⁷⁶Sr in the p3/2–f5/2–p1/2 shell model with pairing and quadrupole forces, spin 0

⁷⁶Sr is modelled as ten protons and ten neutrons outside an inert ⁵⁶Ni core, in the finite basis of the orbits 1p3/2, 0f5/2 and 1p1/2 at ε = 0, 0.8 and 1.1 MeV. They interact only through isovector pairing of time-reversed states, with G = 0.2 MeV (so that a J = 0 pair in one orbit gains (j + ½)G), and the force −0.05 MeV·(r₁r₂/b²)² P₂(cos θ₁₂) between distinct nucleons, for oscillator orbitals of length b. Bound E, the lowest of the 46 levels with spin I = 0.

Bounds are rounded outwards (lower ones down, upper ones up). Gaps come from the printed numbers.

Diagonal elements of the interaction V, in MeV:
p3/2–p3/2, J = 0…3: −0.60, −0.04, 0.12, −0.04
p3/2–f5/2, J = 1…4: −0.17, 0.05, 0.10, −0.07 (T = 0) and −0.15, −0.004, 0.15, −0.04 (T = 1)
p3/2–p1/2, J = 1, 2: −0.20, −0.04 (T = 0) and 0.20, 0.04 (T = 1)
f5/2–f5/2, J = 0…5: −0.83, −0.15, −0.02, 0.10, 0.12, −0.08
f5/2–p1/2, J = 2, 3: 0.03, −0.14 (T = 0) and −0.03, 0.14 (T = 1)
p1/2–p1/2, J = 0, 1: −0.20, 0
Between J = 0 pairs in p3/2, f5/2, p1/2, V ≈ [−0.60, −0.54, −0.57; −0.54, −0.83, −0.59; −0.57, −0.59, −0.20].

Average over all determinants of protons (p3/2)⁴ (f5/2)⁶, neutrons (p3/2)⁴ (f5/2)⁶. Pair counts times means of the unrounded V, isospin 0 then 1, are 10·(−0.0405) + 18·0.0008 for p3/2–p3/2, 24·(−0.0100) + 72·0.0100 for p3/2–f5/2 and 21·(−0.0331) + 45·0.0063 for f5/2–f5/2. With Σε = 9.6, this centroid, taken without regard to spin, is 9.28.

H is the sum over 190 pairs of V + (ε₁ + ε₂)/19, whose lowest eigenvalues, with their (J, T), are at least −1.648 (0, 1), −0.455 (1, 0), −0.375 (1, 0) and −0.319 (2, 0). So E ≥ 190·(−1.648) ≥ −313.12.

Minimizing ⟨H⟩ over two-body density matrices that obey necessary conditions gives a lower bound. Coupled to good angular momentum, the matrix has 63 entries, with ⟨I²⟩ = 0. D, Q and G require ⟨O†O⟩ ≥ 0 for O = aa, a†a† and a†a, and T1 and T2 require ⟨O†O + OO†⟩ ≥ 0 for a†a†a† and a†a†a, in blocks labelled by the rank and isospin of O. Where a row's optimum clearly violates a block not yet imposed, one is named.
conditions | blocks, largest size | E ≥ | gap | violated eigenvalue | time
D | 10, 5 | −192.116 | 12885% | G(1, 0): −22 | 40 ms
DQ | 20, 5 | 4.645 | 199% | G(1, 0): −0.88 | 80 ms
DG | 22, 8 | 5.202 | 163% | Q(3, 0): −0.16 | 0.1 s
DQG | 32, 8 | 7.277 | 29% | T2(3/2, 1/2): −0.053 | 0.1 s
+T1 | 45, 22 | 7.277 | 29% | T2(3/2, 1/2): −0.053 | 0.3 s
+T2 | 60, 66 | 7.699 | 1.9% | – | 2 s
From above, diagonalization (640 states, 0.2 s) gives 7.729. So 7.699 ≤ E ≤ 7.729 MeV, with the lower bound from the +T2 row, whose own certificate isn't printed. Gaps to that upper bound are shares of 1.551 MeV, the trial state's gain below the centroid.

In the trial state, the DQG certificate's squares make up its gap of 0.452 MeV (G 51%, Q 49%). Of its 12 G blocks, these matter most. Listed, from unrounded values, are the lowest eigenvalue at the DQ optimum, the MeV lost if the block is dropped, its squares' value in the trial state, and the main transitions in its leading square (where that is well determined).
block | eigenvalue | loss | value | transitions
(1, 0) | −0.88 | 0.20 | 0.09 | –
(2, 0) | −0.32 | 0.13 | 0.07 | 80% p1/2→p3/2, 9% p3/2→p1/2, 9% p1/2→f5/2
(3, 0) | −0.26 | 0.052 | 0.06 | 80% p1/2→f5/2, 16% f5/2→p1/2
(0, 1) | 0.01 | 0.0097 | <0.001 | 49% f5/2→f5/2, 34% p3/2→p3/2, 17% p1/2→p1/2

The orbits' occupations (uncertified), and the number of pairs in the fullest J = 0 isotriplet:
optimum | p3/2 | f5/2 | p1/2 | pairs
DQ | 7.38 | 10.38 | 2.24 | 6.27
DQG | 7.56 | 10.67 | 1.77 | 3.80
+T1 | 7.56 | 10.67 | 1.77 | 3.80
+T2 | 7.67 | 10.91 | 1.42 | 3.53
diagonalization | 7.68 | 10.97 | 1.35 | 3.51

The lowest level of each of these spins, with the same H, has these two lower bounds and upper bound:
I | DQG | +T2 | E ≤
0 | 7.27 | 7.69 | 7.73
2 | 7.53 | 7.95 | 8.78
4 | 8.35 | 8.84 | 10.03
6 | 9.91 | 10.45 | 11.41
8 | 12.20 | 12.85 | 12.86
Above the I = 0 level, I = 2 lies at 0.22 to 1.09, I = 4 lies at 1.11 to 2.34 and I = 6 lies at 2.72 to 3.72 MeV, and I = 8 lies above it too.